Ground state of 9 logarithmic charges on the half-line x > 0 beside 1 fixed charge

9 classical unit charges move on the half-line x > 0, with the pair energy −ln|x − x′|. Each also has the energy U(x) = (1/2)x − ln|x|, from a uniform field and a charge 1 fixed at 0. Find the lowest energy E₀, and how close small clusters come to it from below.

Bounds are rounded outwards (lower ones down, upper ones up). Gaps come from the printed bounds.

With the order fixed, every term is convex, so the energy lies above its tangent plane and a stationary point is that sector's minimum. Following Stieltjes, let y = Π(x − x_i). The force on x_i from the other mobile charges is y″/(2y′), and must equal U′ = 1/2 − 1/x. So xy″ + (−x + 2)y′ vanishes at all 9 zeros of y, and is a multiple of y. The leading power fixes the factor as −9.

The operator acts as x ↦ −x + 2, x² ↦ −2x² + 6x, x³ ↦ −3x³ + 12x², x⁴ ↦ −4x⁴ + 20x³, x⁵ ↦ −5x⁵ + 30x⁴, x⁶ ↦ −6x⁶ + 42x⁵, x⁷ ↦ −7x⁷ + 56x⁶, x⁸ ↦ −8x⁸ + 72x⁷, x⁹ ↦ −9x⁹ + 90x⁸. Matching powers from the top, each coefficient is the one before times −90, −36, −56/3, −21/2, −6, −10/3, −12/7, −3/4, −2/9, so y is proportional to the Laguerre polynomial x⁹ − 90x⁸ + 3240x⁷ − 60480x⁶ + 635040x⁵ − 3810240x⁴ + 12700800x³ − 21772800x² + 16329600x − 3628800, with zeros at 0.368, 1.243, 2.646, 4.617, 7.222, 10.567, 14.836, 20.382, 28.118.

The energy needs only symmetric functions. The discriminant Π(x_i − x_j)² is 2⁷⁴·3⁴⁶·5¹⁶·7¹², while |y(0)| = 2⁸·3⁴·5²·7 and Σx = 90. So
E₀ = 45 − 45 ln 2 − 27 ln 3 − 10 ln 5 − 7 ln 7,
which lies between −45.569906 and −45.569905.

Cluster bounds, for comparison. Averaging over all subsets of m charges, E is 72/(m(m − 1)) times the mean energy of a subset in the weaker field tU, with t = (m − 1)/8. The same equation gives a subset's minimum, here for some of the m. The last column is the gap per pair, relative to the unit coupling.
m | t | polynomial | best positions | minimum | factor | lower bound | gap
2 | 1/8 | x² − 20x + 20 | 1.056, 18.944 | −2.00863 | 36 | −72.311 | 74%
3 | 1/4 | x³ − 30x² + 180x − 120 | 0.761, 7.138, 22.101 | −5.06584 | 12 | −60.791 | 42%
4 | 3/8 | 9x⁴ − 360x³ + 3960x² − 12320x + 6160 | 0.615, 4.112, 11.288, 23.985 | −9.22090 | 6 | −55.326 | 27%
6 | 5/8 | … | 0.468, 2.14, 5.141, 9.7, 16.304, 26.246 | −20.69654 | 12/5 | −49.672 | 11%
8 | 7/8 | … | 0.394, 1.442, 3.175, 5.661, 9.01, 13.422, 19.286, 27.611 | −36.27215 | 9/7 | −46.636 | 3.0%